Ground state of a quantum graph with one independent loop and four Dirichlet ends

The wires are AG, BC, BD, DF, DG, GH, HJ, HK, AO, CO, KO of length 1; AB, CE, HI, KO of length 2. On each, the Hamiltonian is −d²/dx². At an end marked O, ψ = 0. At the vertices A to K, ψ is continuous and its outgoing slopes add up to zero. Bound the lowest level λ₁.

Bounds are rounded outwards (lower ones down, upper ones up), and the tabulated energies are rounded up. Gaps come from the printed bounds.

The total length is 19, and cutting CE, DF, HI or HJ would isolate a part from O, so rearrangement onto an interval with one free end gives λ₁ ≥ π²/1444 ≥ 0.00683.

The torsion function w solves −w″ = 1. Its vertex values, named after the vertices, obey Σ(own − neighbour's)/ℓ = Σℓ/2, summed over a vertex's wires, of lengths ℓ:

5A − B − 2G = 4
−A + 5B − 2C − 2D = 4
−2B + 5C − E = 4
−2B + 6D − 2F − 2G = 3
−C + E = 2
−2D + 2F = 1
−2A − 2D + 6G − 2H = 3
−2G + 7H − I − 2J − 2K = 5
−H + I = 2
−2H + 2J = 1
−2H + 5K = 4

So (A, B, C, D, E, F, G, H, I, J, K) = (194, 266, 187, 309, 259, 327, 280, 283, 355, 301, 142)/36.

wire | ℓ | w, with x from the first end | maximum | ∫w | ∫w²
AB | 2 | 97/18 + 2x − x²/2 | 133/18 at B | 121/9 | 91.09
AG | 1 | 97/18 + 26x/9 − x²/2 | 70/9 at G | 20/3 | 44.92
BC | 1 | 133/18 − 61x/36 − x²/2 | 133/18 at B | 51/8 | 41.04
BD | 1 | 133/18 + 61x/36 − x²/2 | 103/12 at D | 8.07 | 65.24
CE | 2 | 187/36 + 2x − x²/2 | 259/36 at E | 235/18 | 85.93
DF | 1 | 103/12 + x − x²/2 | 109/12 at F | 107/12 | 79.53
DG | 1 | 103/12 − 11x/36 − x²/2 | 103/12 at D | 8.26 | 68.35
GH | 1 | 70/9 + 7x/12 − x²/2 | 7.948 at x = 7/12 | 7.90 | 62.46
HI | 2 | 283/36 + 2x − x²/2 | 355/36 at I | 331/18 | 169.79
HJ | 1 | 283/36 + x − x²/2 | 301/36 at J | 295/36 | 67.17
HK | 1 | 283/36 − 41x/12 − x²/2 | 283/36 at H | 5.99 | 37.11
AO | 1 | 97/18 − 44x/9 − x²/2 | 97/18 at A | 25/9 | 10.14
CO | 1 | 187/36 − 169x/36 − x²/2 | 187/36 at C | 2.68 | 9.44
KO | 2 | 71/18 − 35x/36 − x²/2 | 71/18 at K | 83/18 | 13.27
KO | 1 | 71/18 − 31x/9 − x²/2 | 71/18 at K | 37/18 | 5.52

For a positive function, the least value of −w″/w is a lower bound (Barta), so λ₁ ≥ 1/max w ≥ 0.1014. As a trial state, w gives λ₁ ≤ ∫w/∫w² ≈ 117.4/851.0, at most 0.1380.

Grounding one more vertex (ψ = 0 there) gives a lowest level of at most λ₂. The new torsion function peaks at 310/41 for A, 7.669 for B, 8.878 for C, 6.827 for D, 9.496 for E, 8.124 for F, 21/4 for G, 85/14 for H, 7.701 for I, 7.317 for J and 79/10 for K. With G grounded it has A = 3/2, B = 7/2, C = 13/4, D = 11/4, E = 21/4, F = 13/4, H = 3, I = 5, J = 7/2, K = 2 and peaks at E, so Barta gives λ₂ ≥ 0.190.

With more digits, the energy of w is 117.389/850.992 ≈ 0.13794, and its variance is 19/850.992 − 0.13794² ≈ 0.00330. Temple's bound is 0.13794 − 0.00330/(0.19 − 0.13794), so λ₁ ≥ 0.0745, no better than Barta's 0.1014. Each further step solves −v″ = w and replaces w by v. The table gives its energy and variance, and Temple's bound both with λ₂ ≥ 0.19 and with λ₂ ≥ 0.278, which an exact count of levels proves.

step | upper | variance | lower, with 0.19 | with 0.278 | smaller gap/upper | time so far
1 | 0.13795 | 0.00330 | 0.0745 | 0.1143 | 17% | <1 ms
2 | 0.135867 | 4.1×10⁻⁵ | 0.13510 | 0.13557 | 0.22% | 2 ms
3 | 0.1357412 | 4.9×10⁻⁶ | 0.135650 | 0.135706 | 0.026% | 4 ms
4 | 0.13571636 | 1.09×10⁻⁶ | 0.1356962 | 0.1357086 | 0.0057% | 7 ms